Freezing one spin at a time: a lower bound for an acyclic C₁₂H₁₄ dication in the Hubbard model

The neutral parent is C₁₂H₁₄, with the SMILES C=CC=CC=CC(=C)C(=C)C=C. Its 12 carbons, numbered in that order, have one π orbital each, and the 11 bonds are 1–2–…–8, 9–10, 11–12, 7–9 and 9–11. The Hamiltonian is H = −t Σ hᵢⱼ + U Σ nᵢ↑nᵢ↓, where hᵢⱼ = Σσ (c†ᵢσ cⱼσ + h.c.) hops along a bond. Here t = 1 and U = 2, so energies are in units of t.

We bound E₀, the lowest energy of this finite lattice model with 10 π electrons, from below using only 12×12 matrices.

Bounds are rounded outwards (lower ones down, upper ones up), unless marked “about”. Gaps and percentages come from the printed numbers.

The Hückel levels are ±2.124, ±1.776, ±1.375, ±1, ±0.576 and ±0.335, so 10 free electrons close a shell below a gap of 0.241. Minimizing the one-body part and the interaction separately gives about −13.70. From above, the best determinant found, with Sᶻ = 1, gives −9.583 and a Lanczos vector of spin 0 over 627,264 determinants gives E₀ ≤ −10.289, a correlation energy of 0.706.

Every multiplet has a state with five electrons of each spin. Write H = H↑ + H↓, where H↑ has the up spins' one-body terms and half of the interaction. The down electrons don't move in H↑ (a Falicov–Kimball model), so its minimum is found by freezing them on five atoms, raising those by 1, and filling the lowest five levels. H↓ has the same minimum. There are 792 patterns, and all were bounded in interval arithmetic in 0.06 s. These are the lowest eight and the highest two. A bond is cut if just one of its ends holds a frozen electron.

frozen on | equivalent patterns | bonds cut | moving electrons there | energy ≥
{1, 3, 4, 6, 8} | 1 | 6 | 1.04 | −5.5024
{1, 3, 5, 8, 10} | 1 | 7 | 0.99 | −5.5023
{1, 3, 6, 8, 12} | 1 | 7 | 1.00 | −5.5012
{1, 3, 5, 6, 8} | 1 | 6 | 1.06 | −5.4975
{1, 3, 6, 8, 10} | 1 | 7 | 1.05 | −5.4844
{1, 3, 8, 10, 12} | 1 | 6 | 0.97 | −5.4670
{1, 3, 8, 10, 11} | 1 | 7 | 1.00 | −5.4637
{1, 3, 4, 8, 12} | 1 | 5 | 1.01 | −5.4576
{2, 5, 7, 9, 11} | 1 | 8 | 1.54 | −4.9149
{2, 4, 7, 9, 11} | 1 | 8 | 1.53 | −4.9147

With {1, 3, 4, 6, 8} frozen, the filled levels are −1.989, −1.299, −1.054, −0.765 and −0.395, and the next is 0.488. Before rounding, the filled levels add up to the table's first energy, so E₀ ≥ 2×(−5.5024) = −11.0048. That closes 79% of the distance from −13.70 to the upper bound and leaves 101% of the correlation energy.

Nothing yet makes the frozen and the moving electrons share one density, as the two spins do at Sᶻ = 0 in any multiplet. Adding Σ wᵢ(nᵢ↑ − nᵢ↓) to H↑ and subtracting it from H↓ leaves H unchanged, and keeps the halves mirror images. A moving electron now pays wᵢ and a frozen one −wᵢ. The table gives densities per spin and atom for the pattern above, each rounded on its own, and tuned values of w, with w₁ = 0.

atom | frozen | moving | trial state | w
1 | 1 | 0.16 | 0.38 | 0
2 | 0 | 0.64 | 0.44 | 0.09
3 | 1 | 0.22 | 0.38 | 0.03
4 | 1 | 0.25 | 0.41 | 0.07
5 | 0 | 0.62 | 0.41 | 0.07
6 | 1 | 0.23 | 0.38 | 0.01
7 | 0 | 0.64 | 0.43 | 0.09
8 | 1 | 0.17 | 0.33 | −0.02
9 | 0 | 0.49 | 0.46 | 0.09
10 | 0 | 0.57 | 0.44 | −0.01
11 | 0 | 0.50 | 0.48 | 0.08
12 | 0 | 0.49 | 0.47 | 0.04

lowest patterns now | bonds cut | filled levels' sum ≥ | Σw over the pattern | energy ≥
{2, 4, 9, 10, 12} | 7 | −5.0435 | 0.28 | −5.3235
{1, 2, 4, 9, 12} | 7 | −5.0316 | 0.29 | −5.3216
{1, 2, 4, 8, 9} | 7 | −5.0910 | 0.23 | −5.3210
{1, 3, 4, 6, 9} | 8 | −5.1210 | 0.2 | −5.3210
{2, 4, 10, 11, 12} | 6 | −5.0505 | 0.27 | −5.3205
{2, 7, 10, 11, 12} | 7 | −5.0301 | 0.29 | −5.3201

So E₀ ≥ 2×(−5.3235) = −10.6470, and the gap shrinks by 50%, to 51% of the correlation energy. For other U and electron numbers N the same steps give:

U | N | a lowest pattern at w = 0 | bonds cut | E₀ ≥ | with tuned w | E₀ ≤ (determinant)
−4 | 10 | {2, 5, 7, 10, 11} | 10 | −26.987 | −26.817 | −24.751
0.5 | 10 | {1, 3, 5, 6, 8} | 6 | −12.905 | −12.724 | −12.626
4 | 10 | {1, 3, 8, 10, 12} | 6 | −9.501 | −8.972 | −6.743
8 | 10 | {1, 3, 8, 10, 12} | 6 | −8.163 | −7.476 | −4.694
16 | 10 | {1, 2, 10, 11, 12} | 3 | −7.295 | −6.766 | −4.032
2 | 8 | {1, 8, 10, 12} | 4 | −11.385 | −10.613 | −9.726
2 | 12 | {1, 3, 5, 7, 10, 11} | 11 | −9.946 | −9.946 | −8.524